Effective mass along ∇x from the ground state's density, in a square lattice with plane group p4mm

In the infinite continuum, H = −∇² + (∇²√ρ)/√ρ has ground state √ρ, where

ρ = 1 − 0.4 C₁ + 0.4 C₂
C₁ = cos x + cos y
C₂ = cos 2x cos 2y

For small k along ∇x the lowest band is φ|k|². Bound φ = m/m*, which is also a mean-field condensate's superfluid fraction at this density.

Bounds are rounded outwards (lower ones down, upper ones up). Percentages come from the printed numbers.

For periodic u, the state √ρ exp(iκ(x + u)) has energy κ²J, where J = ⟨ρ|∇(x + u)|²⟩ is a mean over the cell. The best u is exact to order κ², so φ = min J. Subdivision and a term-by-term estimate prove 0.14 ≤ ρ ≤ 2.2, so φ ≥ 0.14. By Cauchy–Schwarz, any conserved current also gives a lower bound. A uniform one gives φ ≥ 1/⟨1/ρ⟩ ≥ 0.71, and straight streamlines (Leggett) the mean of each line's harmonic mean, φ ≥ 0.84. At fixed x, ρ averages to 1 − 0.4 cos x, so the best u(x) gives the harmonic mean of that, φ ≤ 0.92.

Any u has a residual r = ∇·ρ∇(x + u), and correcting it would lower J by exactly ⟨r (−∇·ρ∇)⁻¹ r⟩. Replacing ρ there by its extremes puts the minimum between J − R/0.14 and J − R/2.2, where R = ⟨r (−∇²)⁻¹ r⟩. These ten waves are needed, with −∇²f = tf:

wave | t | mean square
f₁ = sin x | 1 | 1/2
f₂ = sin 2x cos 2y | 8 | 1/4
f₃ = sin x cos y | 2 | 1/4
f₄ = sin 2x | 4 | 1/2
f₅ = sin 2x cos y | 5 | 1/4
f₆ = sin x cos 2y | 5 | 1/4
f₇ = sin 3x cos 2y | 13 | 1/4
f₈ = sin 2x cos 3y | 13 | 1/4
f₉ = sin 4x | 16 | 1/2
f₁₀ = sin 4x cos 4y | 32 | 1/4

∇x·∇C₁ = −f₁ and ∇x·∇C₂ = −2 f₂. So u = 0 has r = 0.4 f₁ − 0.8 f₂ and R = 0.4²×(1/2)/1 + 0.8²×(1/4)/8 ≈ 0.1000, giving 0.28 ≤ φ ≤ 0.96, which gains nothing from below. Next vary u in f₁ and f₂.

−∇·(C₁∇f₁) = f₃ + f₄
−∇·(C₂∇f₁) = (1/2) f₆ + (3/2) f₇
−∇·(C₁∇f₂) = 3 f₅ + 3 f₆ + 5 f₇ + 5 f₈
−∇·(C₂∇f₂) = 2 f₉ + 4 f₁₀

With coefficients c₁ and c₂, J = 1 − 0.4 c₁ + 0.4 c₂ + 0.5 c₁² + 2 c₂². Near its minimum, u = 0.4 f₁ − 0.1 f₂ has J ≈ 0.9000 and
r = 0.16 f₃ + 0.16 f₄ − 0.12 f₅ − 0.2 f₆ − 0.44 f₇ − 0.2 f₈ + 0.08 f₉ + 0.16 f₁₀.
Then R ≈ 0.01401 (its largest parts being 27% from f₇, 23% from f₄ and 23% from f₃), so 0.799 ≤ φ ≤ 0.894. The best u has the symmetry of ∇x·∇ρ, and all such waves up to a cutoff give:

symmetrized waves in u | J ≤ | φ ≥ | φ ≤ | width/(1 − φ) | time
6 with t ≤ 8 | 0.893 | 0.849 | 0.890 | 35% | 1 ms
14 with t ≤ 17 | 0.886 | 0.872 | 0.885 | 11% | 0.9 ms
32 with t ≤ 40 | 0.8831 | 0.8809 | 0.8829 | 1.7% | 1 ms
71 with t ≤ 89 | 0.882469 | 0.882369 | 0.882462 | 0.079% | 5 ms
158 with t ≤ 200 | 0.8824403 | 0.8824387 | 0.8824402 | 0.0013% | 7 ms

So 1.1332212 ≤ m*/m ≤ 1.1332232. Second order in ρ − 1 gives 1 − 0.1000, which is provably too high, by about 15% of 1 − φ.

Changing the modulation gives:

ρ | second order | certified φ
1 − 0.2 C₁ + 0.2 C₂ | 0.975 | [0.974, 0.975]
1 + 0.4 C₂ | 0.980 | [0.979, 0.980]
1 − 0.4 C₁ | 0.920 | [0.911, 0.912]